Torsional levels of methyl dithioformate

Let φ be the S–C–S–C dihedral angle of methyl dithioformate (SMILES CSC=S). In cm⁻¹, on 2π-periodic functions,

H = −(d/dφ)F(d/dφ) + V, F = 1.7 + 0.42 cos φ + 0.35 cos 2φ + 0.09 cos 3φ,
V = 3007 − 440 cos φ − 2254 cos 2φ − 290 cos 3φ − 23 cos 4φ.

V was fitted to MP2/def2-TZVP energies along a relaxed scan (rms error 10 cm⁻¹), and F to the inverse reduced moment of inertia; the rounded numbers define H. Let E₀ < E₁ < … be the levels whose states are even in φ. Bound the ground level E₀ and the spacings above it, and find what they prove about the shape of methyl dithioformate. All claims are about this model, not about experiment.

Bounds, including derived ones, the tabulated min U and any figure marked "at least", are rounded outwards (lower ones down, upper ones up). Percentages come from the printed numbers.

Between 0° and 180°, V peaks at 87° (5248.6). The well at 0° has V = 0.00 and V″ = 12434, so its harmonic quantum is √(2·2.5600·12434) = 252.31 and its harmonic ground level 126.16. The well at 180° has V = 1460.00 and V″ = 6334.0, so its harmonic quantum is √(2·1.5400·6334.0) = 139.67 and its harmonic ground level 1529.84.

For any S(φ), Barta's inequality with exp S gives E₀ ≥ min U, where U = V − (FS′)′ − FS′². A cosine series S makes U a polynomial in cos φ, whose minimum is checked by Sturm's theorem.

S = 48.5 cos φ gives U ≈ 1213.409 − 560.098 cos φ − 650.226 cos 2φ − 123.403 cos 3φ + 191.552 cos 4φ + 52.926 cos 5φ, with the minima 123.825 at 6° and 1322 at 148°.

S = 56.73 cos φ − 2.054 cos 2φ gives a U with the minima 124.042 at 6° and 124.355 at 125°.

S = 58.51455 cos φ − 0.99399 cos 2φ − 0.663191 cos 3φ gives a U with the minima 124.33887 at 0°, 124.33889 at 10° and 130 at 111°.

cosines in S | best min U found | distance to the upper bound 124.342104, relative to the zero-point energy 124 | time
1 | 123.82 | 0.42% | 80 ms
2 | 124.04 | 0.24% | 100 ms
3 | 124.3388 | 0.0027% | 200 ms
4 | 124.342088 | 1.3×10⁻⁵% | 300 ms

Excited levels need another argument. Keep cos mφ for m ≤ M. Within the omitted waves H ≥ 1.34m², and only the first 4 of them couple back, so a finite matrix bounds every level from below. That floor passes E₃ only from m ≈ √(1529/1.34) = 33.8. The upper ends are Ritz values, and the results after this table use M = 48. Rows that would repeat the one above are left out.

M | E₀ | E₃ | time
8 | [−538, 197] | [192, 2254] | 8 ms
16 | [−179, 126] | [483, 1531] | 20 ms
24 | [124.327, 124.344] | [620, 1530] | 20 ms
32 | [124.342102, 124.342104] | [1148, 1530] | 30 ms
40 | [124.342103, 124.342104] | [1529.494089, 1529.494090] | 50 ms

In this table Barta's bound with 4 cosines is passed at M = 32. The lowest harmonic level, 126.16, is too high by at least 1.8.

With E₁ in [614.9016, 614.9017], the spacing E₁ − E₀ is 490.55 to 490.56. The same truncation works in the other sector, where the bounds are subtracted before rounding. Among sin mφ, the lowest level is 247.64 to 247.65 above E₀. E₀ is about 5124.3 below the lowest peak, at 87°.

Which levels belong to the well at 180°? A Ritz vector's residual, over the certified distance to the neighbouring levels, bounds the error in any probability (Davis–Kahan), here by 5×10⁻⁸. The weights from 87° to 180°, with its symmetric images, are:

level | energy | weight
E₀ | [124.342103, 124.342104] | ≤ 0.001
E₁ | [614.9016, 614.9017] | ≤ 0.001
E₂ | [1086.5208, 1086.5209] | ≤ 0.001
E₃ | [1529.494089, 1529.494090] | ≥ 0.999

So E₃ is the first of these levels to lie mostly in that range, and it is below the well's rim, 5248.6. That conformer of methyl dithioformate is 1405.1 to 1405.2 cm⁻¹ above the ground level. Against the well at 0°, the minima alone would say 1460.00, and the harmonic levels 1403.68.

Gaps and ratios use the printed bounds unless stated. Intermediate decimals and uncertified values are each rounded from full precision.